Ground-state phase diagram of the Ising model on the three-layer fcc(111) film

The infinite three-layer fcc(111) film consists of the integer points (x, y, z) with x − y ≡ z mod 3 and z = 0, 2 (type A) or 1 (type B), with metric R² = x² + xy + y² + 2z². Each site has a spin σ = ±1, and H = Σ J σᵢσⱼ, counting each pair once, with couplings labelled by symmetry class.

class | R² | example | pairs per site
1 | 3 | (0,0,0) to (1,1,0), A–A | 2
1′ | 3 | (0,0,0) to (1,0,1), A–B | 2
1″ | 3 | (1,0,1) to (0,2,1), B–B | 1
2 | 6 | (0,0,0) to (0,2,1), A–B | 2

Bound the ground-state energy per site, E₀, for all real J₁, J₁′, J₁″ and J₂.

With spatial averages C = ⟨σᵢσⱼ⟩, the energy per site is E = 2J₁C₁ + 2J₁′C₁′ + J₁″C₁″ + 2J₂C₂. An inequality that holds in every state of a small cluster can be averaged over all the cluster's symmetry images. That makes it a linear constraint on these moments in any configuration, periodic or not. Below, a, b, c, … are the values on a cluster's sites, in order, and brackets give the classes of their pairs.

On the right triangle a (0,0,0), b (1,1,0), c (0,2,1) [ab in class 1; bc in 1′; ac in 2], ⟨(a−b+c)²⟩ = 3 − 2C₁ − 2C₁′ + 2C₂ ≥ 1, as the sum is odd, so L₁ = 1 − C₁ − C₁′ + C₂ ≥ 0.
On the sites of L₁, (b+c−a)² ≥ 1 gives L₂ = 1 − C₁ + C₁′ − C₂ ≥ 0.
On the equilateral triangle a (0,0,0), b (0,−1,1), c (1,0,1) [ab, ac in 1′; bc in 1″], (b+c−a)² ≥ 1 gives L₃ = 1 − 2C₁′ + C₁″ ≥ 0.
On (0,0,0), (1,0,1), (0,2,1) [ab in 1′; bc in 1″; ac in 2], (a−b+c)² ≥ 1 gives L₄ = 1 − C₁′ − C₁″ + C₂ ≥ 0.
On (1,0,1), (2,1,1), (0,2,1) [all pairs in class 1″], (a+b+c)² ≥ 1 gives L₅ = 1 + 3C₁″ ≥ 0.
On the sites of L₄, (a+b−c)² ≥ 1 gives L₆ = 1 + C₁′ − C₁″ − C₂ ≥ 0.
On the sites of L₃, (a+b+c)² ≥ 1 gives L₇ = 1 + 2C₁′ + C₁″ ≥ 0.
On (0,0,0), (1,1,0), (1,0,1) [ab in 1; ac, bc in 1′], (a+b−c)² ≥ 1 gives L₈ = 1 + C₁ − 2C₁′ ≥ 0.
On the sites of L₈, (a+b+c)² ≥ 1 gives L₉ = 1 + C₁ + 2C₁′ ≥ 0.
On (2,−1,0), (0,0,0), (1,1,0) [all pairs in class 1], (a+b+c)² ≥ 1 gives L₁₀ = 1 + 3C₁ ≥ 0.
On a (0,0,0), b (1,1,0), c (1,0,1), d (−1,1,1), e (0,2,1) [ab in 1; ac, ad, bc, be in 1′; cd, ce, de in 1″; ae, bd in 2], ⟨(c+d+e−a−b)²⟩ = 5 + 2C₁ − 8C₁′ + 6C₁″ − 4C₂ ≥ 1, so L₁₁ = 2 + C₁ − 4C₁′ + 3C₁″ − 2C₂ ≥ 0.
On the sites of L₁₁, ⟨(a+b+c+d+e)²⟩ = 5 + 2C₁ + 8C₁′ + 6C₁″ + 4C₂ ≥ 1, so L₁₂ = 2 + C₁ + 4C₁′ + 3C₁″ + 2C₂ ≥ 0.
On a (0,0,0), b (1,1,0), c (−1,2,0), d (1,0,1), e (0,2,1) [ab, ac, bc in 1; ad, bd, be, ce in 1′; de in 1″; ae, cd in 2], ⟨(a+b+c−d−e)²⟩ = 5 + 6C₁ − 8C₁′ + 2C₁″ − 4C₂ ≥ 1, so L₁₃ = 2 + 3C₁ − 4C₁′ + C₁″ − 2C₂ ≥ 0.
On the sites of L₁₃, ⟨(a+b+c+d+e)²⟩ = 5 + 6C₁ + 8C₁′ + 2C₁″ + 4C₂ ≥ 1, so L₁₄ = 2 + 3C₁ + 4C₁′ + C₁″ + 2C₂ ≥ 0.

These enclose a polytope with 10 vertices. As E is linear, its least value at a vertex bounds E₀ from below.

vertex | k with Lₖ = 0 | C₁ | C₁′ | C₁″ | C₂ | E
I | 1, 2, 3, 4, 6, 8, 11, 13 | 1 | 1 | 1 | 1 | 2J₁ + 2J₁′ + J₁″ + 2J₂
II | 1, 2, 4, 6, 7, 9, 12, 14 | 1 | −1 | 1 | −1 | 2J₁ − 2J₁′ + J₁″ − 2J₂
III | 1, 3, 4, 5, 8, 10, 12, 14 | −1/3 | 1/3 | −1/3 | −1 | (2J₁′ − 2J₁ − J₁″ − 6J₂)/3
IV | 2, 5, 6, 7, 9, 10, 11, 13 | −1/3 | −1/3 | −1/3 | 1 | (6J₂ − 2J₁ − 2J₁′ − J₁″)/3
V | 1, 2, 3, 5, 11 | 1 | 1/3 | −1/3 | 1/3 | (6J₁ + 2J₁′ − J₁″ + 2J₂)/3
VI | 1, 2, 5, 7, 12 | 1 | −1/3 | −1/3 | −1/3 | (6J₁ − 2J₁′ − J₁″ − 2J₂)/3
VII | 4, 6, 8, 10, 13 | −1/3 | 1/3 | 1 | 1/3 | (2J₁′ + 3J₁″ + 2J₂ − 2J₁)/3
VIII | 4, 6, 9, 10, 14 | −1/3 | −1/3 | 1 | −1/3 | (3J₁″ − 2J₁ − 2J₁′ − 2J₂)/3
IX | 3, 5, 8, 10, 11, 13 | −1/3 | 1/3 | −1/3 | −1/3 | (2J₁′ − 2J₁ − J₁″ − 2J₂)/3
X | 5, 7, 9, 10, 12, 14 | −1/3 | −1/3 | −1/3 | 1/3 | (2J₂ − 2J₁ − 2J₁′ − J₁″)/3

Periodic structures realize these:
I: σ = +1 everywhere.
II: σ = +1 on type A and σ = −1 on type B.
III: σ = −1 only where x + y + z ≡ 0 mod 2 (6-site cell).
IV: σ = −1 only where x + y ≡ 0 mod 2 (6-site cell).
V: σ = +1 only where 3x + z ≡ 1 mod 9 (9-site cell).
VI: σ = −1 only where 3x + z ≡ 1, 4 mod 9 (9-site cell).
VII: σ = +1 only where 3x + z ≡ 0, 2 mod 9 (9-site cell).
VIII: σ = +1 only where 3x + z ≡ 0, 2, 3, 5 mod 9 (9-site cell).
IX: σ = −1 only where y ≡ 0, 1 mod 4 (12-site cell).
X: σ = −1 only where y + 2z ≡ 0, 1 mod 4 (12-site cell).

As all 10 are realized, the bound is always exact. A realized vertex is a ground state wherever no adjacent vertex (in brackets) is lower, for example:
VIII: 2J₁ ≥ J₁′ + J₂ (II), J₁′ ≥ J₁″ + J₂ (III), 2J₂ ≥ J₁″ (IV), J₁′ + J₂ ≥ 0 (VII), J₂ ≥ J₁″ (X).
IX: 2J₁ + J₁′ + J₁″ + 2J₂ ≥ 0 (I), J₂ ≤ 0 (III), 2J₂ ≥ J₁′ (IV), 2J₁ + J₂ ≥ 0 (V), J₁″ + J₂ ≥ 0 (VII).
X: 2J₁ + J₁″ ≥ J₁′ + 2J₂ (II), J₁′ ≥ 2J₂ (III), J₂ ≥ 0 (IV), 2J₁ ≥ J₂ (VI), J₁″ ≥ J₂ (VIII).

The last table starts from the box in which each moment has its own range, and admits the Lₖ by cluster size. It counts the region's vertices and those that a structure realizes. The searches whose results were kept took 0.8 s.

inequalities | vertices | realized | relative volume
none | 16 | 2 | 13.5
up to 3 sites | 14 | 8 | 1.28
up to 5 sites | 10 | 10 | 1.00